From DQG towards DQG+T1+T2, one inequality at a time: triplet SbF, (10e, 7o)

The bond length is set to 1.95 Å. H is the Coulomb Hamiltonian of 10 electrons in the 7 natural orbitals of a ³A₂ CASSCF/def2-TZVP (core potential on Sb) solution, with 11 inner orbitals (6 a₁, 1 a₂, 2 b₁, 2 b₂) kept full. This finite model is defined by its integrals in double precision, and its lower bounds say nothing about the continuum.

Orbitals (C2v labels; main atomic weights):
1 (a₁): Sb 5sσ
2 (b₁), 3 (b₂): F 2pπ
4 (a₁): σ; F 2p 79%, Sb 5p 16%
5 (b₁), 6 (b₂): Sb 5pπ
7 (a₁): σ*; Sb 5p 53%, F 2p 12%, non-valence 28%

The determinant Φ with occupations |2222110⟩ and unpaired spins up lies at −338.7606 hartree. E is H's lowest triplet eigenvalue, in millihartree (mEh) from there, and −E will be called the correlation energy. Starting from the DQG lower bound, how much does each short violated inequality of type T1 or T2 buy?

Energy bounds are rounded outwards (lower ones down, upper ones up). The gaps and percentages that follow come from the printed numbers.

⟨H⟩ is linear in the one- and two-electron density matrices (the moments), so its minimum under conditions that every state obeys is a lower bound, here certified in interval arithmetic. The minimizing moments are called the optimum. With annihilators a, occupations n = a†a and their total N, ⟨B†B⟩ ≥ 0 for any linear combination B of monomials aa (D), a†a† (Q) or a†a (G). For aaa (T1) or a†aa (T2), the three-electron terms cancel in ⟨B†B + BB†⟩ ≥ 0. With S_z = S = 1, the sum rules are ⟨X(N↑ − 6)⟩ = ⟨X(N↓ − 4)⟩ = ⟨XS₊⟩ = 0 for X = 1 or a†a.

Full CI (56 ³A₂ functions) gives a state Ψ with the leading weights |2222110⟩ 0.983, |2220112⟩ 0.011, |2121211⟩ 0.0019, |2211121⟩ 0.0019, |0222112⟩ 0.00035, |2221111⟩ 0.00021 and occupations 1.999, 1.997, 1.997, 1.973, 1.002, 1.002, 0.029. Ψ proves E ≤ −28.2781 and is numerically exact, so a lower bound's gap to that is its own slack. DQG gives E ≥ −28.582, a gap of 1.1% of the correlation energy, and DQG+T1+T2 gives E ≥ −28.2789 (0.0028%, in 4.4 s). Each step below finds a few monomials that expose a violation in the last optimum, imposes the condition on all their combinations (a small block of its matrix), and minimizes again. Progress is given as a share of the way from DQG to DQG+T1+T2. Moments are uncertified, and those of the DQG optimum include the occupations 1.999, 1.997, 1.997, 1.972, 1.003, 1.003, 0.029.

Step 1. The optimum violates T2 on orbitals 1 [Sb 5sσ], 4 [σ] and 7 [σ*]. Take B₁ = a†₇↑a₇↓a₁↓ and B₂ = a†₇↑a₇↓a₄↓ (braces are anticommutators).
rounded mean of | Ψ | DQG
{B₁†, B₁} = n₁↓(1−n₇↑)n₇↓ + (1−n₁↓)n₇↑(1−n₇↓) = n₇↑ − n₁↓n₇↑ + n₁↓n₇↓ − n₇↑n₇↓ | 0.00175 | 0.00154
{B₂†, B₂} = n₄↓(1−n₇↑)n₇↓ + (1−n₄↓)n₇↑(1−n₇↓) | 0.00028 | −0.00001
{B₁†, B₂} = [(1−n₇↑)n₇↓ − n₇↑(1−n₇↓)]a†₁↓a₄↓ = −(n₇↑ − n₇↓)a†₁↓a₄↓ | 0.00054 | 0.00063
The last column's −0.00001 for B₂ is already impossible, and the cross term makes it worse. For B = B₁ − 2B₂, ⟨B†B + BB†⟩ = 0.00154 − 4×0.00001 − 4×0.00063 = −0.00102, against 0.00071 in Ψ. Then E ≥ −28.557, up by 0.025, and 8.2% of the way.

Step 2. The optimum violates T2 on orbitals 1 [Sb 5sσ], 2 [F 2pπ], 4 [σ], 5 [Sb 5pπ] and 7 [σ*]. Take B₁ = a†₁↑a₇↓a₅↓, B₂ = a†₄↑a₂↓a₁↓ and B₃ = a†₇↑a₅↓a₁↓, with {B₁†, B₂} = 0.
rounded mean of | Ψ | after step 1
{B₁†, B₁} = (1−n₁↑)n₅↓n₇↓ + n₁↑(1−n₅↓)(1−n₇↓) = n₁↑ − n₁↑n₅↓ − n₁↑n₇↓ + n₅↓n₇↓ | 0.98461 | 0.98480
{B₂†, B₂} = n₁↓n₂↓(1−n₄↑) + (1−n₁↓)(1−n₂↓)n₄↑ | 0.01267 | 0.01303
{B₃†, B₃} = n₁↓n₅↓(1−n₇↑) + (1−n₁↓)(1−n₅↓)n₇↑ | 0.00139 | 0.00133
{B₁†, B₃} = [n₅↓ + (1−n₅↓)]a†₇↑a†₇↓a₁↓a₁↑ = a†₇↑a†₇↓a₁↓a₁↑ | −0.01862 | −0.02216
{B₂†, B₃} = [n₁↓ + (1−n₁↓)]a†₂↓a†₇↑a₅↓a₄↑ = a†₂↓a†₇↑a₅↓a₄↑ | 0.00351 | 0.00368
For B = B₁ − 9B₂ + 32B₃, the last column gives ⟨B†B + BB†⟩ = 0.98480 + 81×0.01303 + 1024×0.00133 − 64×0.02216 − 576×0.00368 = −0.13577, against 0.22080 in Ψ. Then E ≥ −28.555, up by 0.002, and 8.9% of the way.

Step 3. The optimum violates T2 on orbitals 1 [Sb 5sσ], 3 [F 2pπ], 4 [σ], 6 [Sb 5pπ] and 7 [σ*]. Take B₁ = a†₁↑a₇↓a₆↓, B₂ = a†₄↑a₃↓a₁↓ and B₃ = a†₇↑a₆↓a₁↓, with {B₁†, B₂} = 0.
rounded mean of | Ψ | after step 2
{B₁†, B₁} = (1−n₁↑)n₆↓n₇↓ + n₁↑(1−n₆↓)(1−n₇↓) = n₁↑ − n₁↑n₆↓ − n₁↑n₇↓ + n₆↓n₇↓ | 0.98461 | 0.98484
{B₂†, B₂} = n₁↓n₃↓(1−n₄↑) + (1−n₁↓)(1−n₃↓)n₄↑ | 0.01267 | 0.01305
{B₃†, B₃} = n₁↓n₆↓(1−n₇↑) + (1−n₁↓)(1−n₆↓)n₇↑ | 0.00139 | 0.00116
{B₁†, B₃} = [n₆↓ + (1−n₆↓)]a†₇↑a†₇↓a₁↓a₁↑ = a†₇↑a†₇↓a₁↓a₁↑ | −0.01862 | −0.02202
{B₂†, B₃} = [n₁↓ + (1−n₁↓)]a†₃↓a†₇↑a₆↓a₄↑ = a†₃↓a†₇↑a₆↓a₄↑ | −0.00351 | −0.00367
For B = B₁ + 8B₂ + 29B₃, the last column gives ⟨B†B + BB†⟩ = 0.98484 + 64×0.01305 + 841×0.00116 − 58×0.02202 − 464×0.00367 = −0.18444, against 0.25588 in Ψ. Then E ≥ −28.536, up by 0.019, and 15% of the way.

Step 4. The optimum violates T2 on orbitals 2 [F 2pπ], 4 [σ] and 5 [Sb 5pπ]. Take B₁ = a†₂↑a₅↓a₄↓ and B₂ = a†₄↑a₅↓a₂↓.
rounded mean of | Ψ | after step 3
{B₁†, B₁} = (1−n₂↑)n₄↓n₅↓ + n₂↑(1−n₄↓)(1−n₅↓) = n₂↑ − n₂↑n₄↓ − n₂↑n₅↓ + n₄↓n₅↓ | 0.01239 | 0.01252
{B₂†, B₂} = n₂↓(1−n₄↑)n₅↓ + (1−n₂↓)n₄↑(1−n₅↓) | 0.00011 | 0.00002
{B₁†, B₂} = −[n₅↓ + (1−n₅↓)]a†₄↑a†₄↓a₂↓a₂↑ = −a†₄↑a†₄↓a₂↓a₂↑ | −0.00111 | −0.00111
In the last column the cross term's size exceeds the Cauchy–Schwarz limit √(0.01252×0.00002) = 0.00050. For B = B₁ + 8B₂, ⟨B†B + BB†⟩ = 0.01252 + 64×0.00002 − 16×0.00111 = −0.00396, against 0.00167 in Ψ. Then E ≥ −28.534, up by 0.002, and 16% of the way.

Step 5. The optimum violates T2 on orbitals 3 [F 2pπ], 4 [σ] and 6 [Sb 5pπ]. Take B₁ = a†₃↑a₆↓a₄↓ and B₂ = a†₄↑a₆↓a₃↓.
rounded mean of | Ψ | after step 4
{B₁†, B₁} = (1−n₃↑)n₄↓n₆↓ + n₃↑(1−n₄↓)(1−n₆↓) = n₃↑ − n₃↑n₄↓ − n₃↑n₆↓ + n₄↓n₆↓ | 0.01239 | 0.01249
{B₂†, B₂} = n₃↓(1−n₄↑)n₆↓ + (1−n₃↓)n₄↑(1−n₆↓) | 0.00011 | 0.00000
{B₁†, B₂} = −[n₆↓ + (1−n₆↓)]a†₄↑a†₄↓a₃↓a₃↑ = −a†₄↑a†₄↓a₃↓a₃↑ | −0.00111 | −0.00112
In the last column B₂ has a mean square of about zero, which by Cauchy–Schwarz leaves no room for such a cross term. For B = B₁ + 7B₂, ⟨B†B + BB†⟩ = 0.01249 + 49×0.00000 − 14×0.00112 = −0.00319, against 0.00224 in Ψ. Then E ≥ −28.529, up by 0.005, and 17% of the way.

Step 6. The optimum violates T1 on orbitals 1 [Sb 5sσ], 2 [F 2pπ], 4 [σ], 5 [Sb 5pπ] and 7 [σ*]. Take B₁ = a₅↓a₂↓a₁↓ and B₂ = a₇↓a₄↓a₁↓.
rounded mean of | Ψ | after step 5
{B₁†, B₁} = n₁↓n₂↓n₅↓ + (1−n₁↓)(1−n₂↓)(1−n₅↓) = 1 − n₁↓ − n₂↓ − n₅↓ + n₁↓n₂↓ + n₁↓n₅↓ + n₂↓n₅↓ | 0.00007 | 0.00015
{B₂†, B₂} = n₁↓n₄↓n₇↓ + (1−n₁↓)(1−n₄↓)(1−n₇↓) | 0.00022 | −0.00001
{B₁†, B₂} = [n₁↓ + (1−n₁↓)]a†₂↓a†₅↓a₇↓a₄↓ = a†₂↓a†₅↓a₇↓a₄↓ | 0.00005 | 0.00008
The last column's −0.00001 for B₂ is already impossible, and the cross term makes it worse. For B = B₁ − 2B₂, ⟨B†B + BB†⟩ = 0.00015 − 4×0.00001 − 4×0.00008 = −0.00021, against 0.00075 in Ψ. Then E ≥ −28.529, with no visible gain.

Step 7. The optimum violates T1 on orbitals 1 [Sb 5sσ], 3 [F 2pπ], 4 [σ], 6 [Sb 5pπ] and 7 [σ*]. Take B₁ = a₆↓a₃↓a₁↓ and B₂ = a₇↓a₄↓a₁↓.
rounded mean of | Ψ | after step 6
{B₁†, B₁} = n₁↓n₃↓n₆↓ + (1−n₁↓)(1−n₃↓)(1−n₆↓) = 1 − n₁↓ − n₃↓ − n₆↓ + n₁↓n₃↓ + n₁↓n₆↓ + n₃↓n₆↓ | 0.00007 | 0.00014
{B₂†, B₂} = n₁↓n₄↓n₇↓ + (1−n₁↓)(1−n₄↓)(1−n₇↓) | 0.00022 | 0.00001
{B₁†, B₂} = [n₁↓ + (1−n₁↓)]a†₃↓a†₆↓a₇↓a₄↓ = a†₃↓a†₆↓a₇↓a₄↓ | −0.00005 | −0.00009
In the last column the cross term's size exceeds the Cauchy–Schwarz limit √(0.00014×0.00001) = 0.00004. For B = B₁ + 2B₂, ⟨B†B + BB†⟩ = 0.00014 + 4×0.00001 − 4×0.00009 = −0.00018, against 0.00075 in Ψ. Then E ≥ −28.528, up by 0.001, and 18% of the way.

Step 8. The optimum violates T2 on orbitals 1 [Sb 5sσ], 4 [σ], 5 [Sb 5pπ] and 7 [σ*]. Take B₁ = a†₅↑a₇↓a₅↓, B₂ = a†₄↑a₄↓a₁↓ and B₃ = a†₇↑a₇↓a₄↓, with {B₁†, B₂} = 0.
rounded mean of | Ψ | after step 7
{B₁†, B₁} = (1−n₅↑)n₅↓n₇↓ + n₅↑(1−n₅↓)(1−n₇↓) = n₅↑ − n₅↑n₅↓ − n₅↑n₇↓ + n₅↓n₇↓ | 0.98462 | 0.98442
{B₂†, B₂} = n₁↓(1−n₄↑)n₄↓ + (1−n₁↓)n₄↑(1−n₄↓) | 0.00229 | 0.00244
{B₃†, B₃} = n₄↓(1−n₇↑)n₇↓ + (1−n₄↓)n₇↑(1−n₇↓) | 0.00028 | 0.00017
{B₁†, B₃} = −[n₇↓ + (1−n₇↓)]a†₅↓a†₇↑a₅↑a₄↓ = −a†₅↓a†₇↑a₅↑a₄↓ | 0.00715 | 0.00787
{B₂†, B₃} = −[n₄↓ + (1−n₄↓)]a†₁↓a†₇↑a₇↓a₄↑ = −a†₁↓a†₇↑a₇↓a₄↑ | −0.00057 | −0.00064
For B = B₁ − 20B₂ − 76B₃, the last column gives ⟨B†B + BB†⟩ = 0.98442 + 400×0.00244 + 5776×0.00017 − 152×0.00787 − 3040×0.00064 = −0.19950, against 0.69830 in Ψ. Then E ≥ −28.521, up by 0.007, and 20% of the way.

Some later steps, taken in the same way:
step | type | the block's lowest eigenvalue | E ≥ | of the way | gap over −E
10 | T1 | −0.00013 | −28.508 | 24% | 0.81%
15 | T2 | −0.000090 | −28.490 | 30% | 0.75%
20 | T2 | −0.000029 | −28.475 | 35% | 0.70%
30 | T2 | −0.000014 | −28.467 | 38% | 0.67%
38 | T2 | −0.000002 | −28.466 | 38% | 0.66%

At step 10, withdrawing the block of step 1, 2, 3, 4, 5, 6, 7 or 8 would cost under 0.001, 0.008, 0.008, 0.005, 0.005, under 0.001, under 0.001 or 0.003 mEh. After step 38 the search finds nothing more to add. After step 38, the whole matrices still have an eigenvalue of −0.00006 in T1 and −0.00020 in T2.